Magnetization curves of an Ising model on the stuffed honeycomb lattice, with J₁, J₁′ and J₂

The infinite stuffed honeycomb lattice consists of the integer points (x, y), of type A where x − y is divisible by 3 and B elsewhere, with metric R² = x² + xy + y². Each site has a spin σ = ±1, and H = Σ J σᵢσⱼ, counting each pair once, with couplings labelled by symmetry class.

class | R² | example | pairs per site
1 | 1 | (0,0) to (1,0), A–B | 2
1′ | 1 | (1,0) to (0,1), B–B | 1
2 | 3 | (2,0) to (0,1), B–B | 2

Bound the least energy per site E₀ at each magnetization M from 0 to 1, for (J₁, J₁′, J₂) = (5, −5, 1), (−5, 2, 2), (5, 3, 3) and (4, 3, 1).

With spatial averages M = ⟨σ⟩ and C = ⟨σᵢσⱼ⟩, the energy per site is E = 2J₁C₁ + J₁′C₁′ + 2J₂C₂. An inequality that holds in every state of a small cluster can be averaged over all the cluster's symmetry images. That makes it a linear constraint on these moments in any configuration, periodic or not. Below, a, b, c, … are the values on a cluster's sites, in order, and brackets give the classes of their pairs. Coexisting domains of two structures attain the chord between their points (M, E). Kanamori's method proves a chord to be E₀ by writing E minus the chord as a sum of nonnegative terms. Overall M = (M_A + 2M_B)/3.

For (5, −5, 1), E = 10C₁ − 5C₁′ + 2C₂. A search of periodic cells suggests these structures, with moments (M_A, M_B, C₁, C₁′, C₂):
I: σ = +1 on type A and σ = −1 on type B; (1, −1, −1, 1, 1); M = −1/3, E = −13
II: σ = −1 on type A and σ = +1 on type B; (−1, 1, −1, 1, 1); M = 1/3, E = −13
III: σ = +1 everywhere; (1, 1, 1, 1, 1); M = 1, E = 7

On the triangle a (−1,0), b (0,0), c (0,1) [types BAB; ab, bc in class 1; ac in 2], ⟨(a+b+c)²⟩ = 3 + 4C₁ + 2C₂ ≥ 1, as the sum is odd, so L₁ = 1 + 2C₁ + C₂ ≥ 0.
Chord I–II is exact, as E + 13 = 2L₁ + 6(1 + C₁) + 5(1 − C₁′) ≥ 0.
On (0,0), (1,0) [types AB; in class 1], L₂ = ⟨(1−a)(1−b)⟩ = 1 − M_A − M_B + C₁ ≥ 0.
On (2,0), (0,1) [types BB; in class 2], L₃ = ⟨(1−a)(1−b)⟩ = 1 − 2M_B + C₂ ≥ 0.
Chord II–III is exact, as E − (30M − 23) = 10L₂ + 2L₃ + 6(1 − M_B) + 5(1 − C₁′) ≥ 0.

So in a field, with energy E − hM, M = 1/3 for 0 < h < 30 and M = 1 for h > 30. A linear program at fixed M also bounds E₀, starting from the range that the one-site moments leave each term alone (Fréchet's inequalities). At the M of II these already give E₀ ≥ −13, which it attains. The L add nothing there.

For (−5, 2, 2), E = −10C₁ + 2C₁′ + 4C₂. The candidates are:
IV: σ = −1 only where x − y ≡ 0, 1, 5 mod 6 (6-site cell); (0, 0, 1/3, −1/3, −1/3); M = 0, E = −16/3
V: σ = −1 only at (0,1), (2,1), with periods (2,2), (−2,4) (12-site 2×2 cell); (1, 1/2, 1/2, 0, 0); M = 2/3, E = −5
III: M = 1, E = −4

On the sites of L₁, (a−b+c)² ≥ 1 gives L₄ = 1 − 2C₁ + C₂ ≥ 0.
On the equilateral triangle a (0,0), b (1,0), c (0,1) [types ABB; ab, ac in 1; bc in 1′], (b+c−a)² ≥ 1 gives L₅ = 1 − 2C₁ + C₁′ ≥ 0.
On the rhombus a (0,0), b (1,0), c (−1,1), d (0,1) [types ABBB; ab, ac, ad in 1; bd, cd in 1′; bc in 2], ⟨(b+c+d−a−1)²⟩ = 5 + 2M_A − 6M_B − 6C₁ + 4C₁′ + 2C₂ ≥ 1, so L₆ = 2 + M_A − 3M_B − 3C₁ + 2C₁′ + C₂ ≥ 0.
On a (1,−1), b (0,0), c (1,0), d (2,0), e (0,1) [types BABBB], add these lines, whose means follow the arrows:
  −b → −M_A
  −d → −M_B
  −(ab + bc + be) → −3C₁
  ac + cd + ce → 3C₁′
  ad + ae + de → 3C₂
Over 2⁵ states the least sum is −3, so L₇ = 3 − M_A − M_B − 3C₁ + 3C₁′ + 3C₂ ≥ 0.
Chord IV–V is exact, as E − ((1/2)M − 16/3) = (10/3)L₄ + (31/24)L₅ + (1/24)L₆ + (5/24)L₇ ≥ 0.
Chord V–III is exact, as E − (3M − 7) = L₃ + 3L₄ + 2L₅ + (1 − M_A) ≥ 0.
So M = 0 for 0 < h < 1/2, M = 2/3 for 1/2 < h < 3 and M = 1 for h > 3. At M = 0 the linear program's bound, with Fréchet's inequalities always kept, drops from −16/3 to −12 without L₄, −69/11 without L₅, −70/13 without L₆ and −23/4 without L₇. No other single L matters there.

For (5, 3, 3), E = 10C₁ + 3C₁′ + 6C₂. The candidates are:
VI: σ = −1 only where x + y ≡ 0 mod 2 (6-site cell); (0, 0, −1/3, −1/3, −1/3); M = 0, E = −19/3
VII: σ = −1 only where x − y ≡ 1, 5 mod 6 (6-site cell); (1, 0, 0, −1/3, −1/3); M = 1/3, E = −3
VIII: σ = −1 only at (0,0), (2,0), (0,2), with periods (2,2), (−2,4) (12-site 2×2 cell); (1/2, 1/2, 0, 0, 0); M = 1/2, E = 0
V: M = 2/3, E = 5
III: M = 1, E = 19

On (2,0), (0,1), (1,2) [types BBB; all pairs in class 2], (a+b+c)² ≥ 1 gives L₈ = 1 + 3C₂ ≥ 0.
On the centred triangle a (1,−1), b (−1,0), c (0,0), d (0,1) [types BBAB; ac, bc, cd in 1; ab, ad, bd in 2], ⟨(a+b+c+d−1)²⟩ = 5 − 2M_A − 6M_B + 6C₁ + 6C₂ ≥ 1, so L₉ = 2 − M_A − 3M_B + 3C₁ + 3C₂ ≥ 0.
On the sites of L₆, ⟨(a+b+c+d−1)²⟩ = 5 − 2M_A − 6M_B + 6C₁ + 4C₁′ + 2C₂ ≥ 1, so L₁₀ = 2 − M_A − 3M_B + 3C₁ + 2C₁′ + C₂ ≥ 0.
On the centred hexagon a (1,−1), b (2,−1), c (0,0), d (1,0), e (2,0), f (0,1), g (1,1) [types BAABBBA], add:
  −(b + c + g) → −3M_A
  −(a + e + f) − 2d → −5M_B
  ab + ac + bd + be + cd + cf + dg + eg + fg → 9C₁
  ad + de + df → 3C₁′
  ae + af + ef → 3C₂
Over 2⁷ states the least sum is −5, so L₁₁ = 5 − 3M_A − 5M_B + 9C₁ + 3C₁′ + 3C₂ ≥ 0.
Chord VI–VII is exact, as E − (10M − 19/3) = (1/2)L₈ + (7/12)L₉ + (1/4)L₁₀ + (5/6)L₁₁ ≥ 0.
On the centred triangle a (1,−1), b (1,0), c (2,0), d (0,1) [types BBBB; ab, bc, bd in 1′; ac, ad, cd in 2], ⟨(a+b+c+d−1)²⟩ = 5 − 8M_B + 6C₁′ + 6C₂ ≥ 1, so L₁₂ = 2 − 4M_B + 3C₁′ + 3C₂ ≥ 0.
Chord VII–VIII is exact, as E − (18M − 9) = 4L₂ + (5/4)L₉ + (3/4)L₁₀ + (1/2)L₁₂ ≥ 0.
Chord VIII–V is exact, as E − (30M − 15) = 10L₂ + 3L₃ + L₁₂ ≥ 0.
Chord V–III is exact, as E − (42M − 23) = 15L₂ + 5L₃ + L₅ + L₆ ≥ 0.
So M = 0 for 0 < h < 10, M = 1/3 for 10 < h < 18, M = 1/2 for 18 < h < 30, M = 2/3 for 30 < h < 42 and M = 1 for h > 42. At M = 0 the linear program's bound drops from −19/3 to −257/39 without L₈ and −101/15 without L₁₁. No other single L matters there.

For (4, 3, 1), E = 8C₁ + 3C₁′ + 2C₂. The candidates are:
VI: M = 0, E = −13/3
II: M = 1/3, E = −3
VIII: M = 1/2, E = 0
V: M = 2/3, E = 4
III: M = 1, E = 13

On the sites of L₅, (a+b+c)² ≥ 1 gives L₁₃ = 1 + 2C₁ + C₁′ ≥ 0.
Chord VI–II is exact, as E − (4M − 13/3) = (1/3)L₉ + (1/3)L₁₁ + 2L₁₃ ≥ 0.
On (1,0), (0,1) [types BB; in class 1′], L₁₄ = ⟨(1−a)(1−b)⟩ = 1 − 2M_B + C₁′ ≥ 0.
Chord II–VIII is exact, as E − (18M − 9) = 5L₂ + (1/2)L₉ + (1/2)L₁₀ + 2L₁₄ ≥ 0.
Chord VIII–V is exact, as E − (24M − 12) = 8L₂ + (5/4)L₃ + (1/4)L₁₂ + (9/4)L₁₄ ≥ 0.
Chord V–III is exact, as E − (27M − 14) = 9L₂ + 2L₃ + (1/2)L₅ + (5/2)L₁₄ ≥ 0.
So M = 0 for 0 < h < 4, M = 1/3 for 4 < h < 18, M = 1/2 for 18 < h < 24, M = 2/3 for 24 < h < 27 and M = 1 for h > 27.

The searches whose results were kept took 0.2 s, with candidate clusters and inequalities already listed.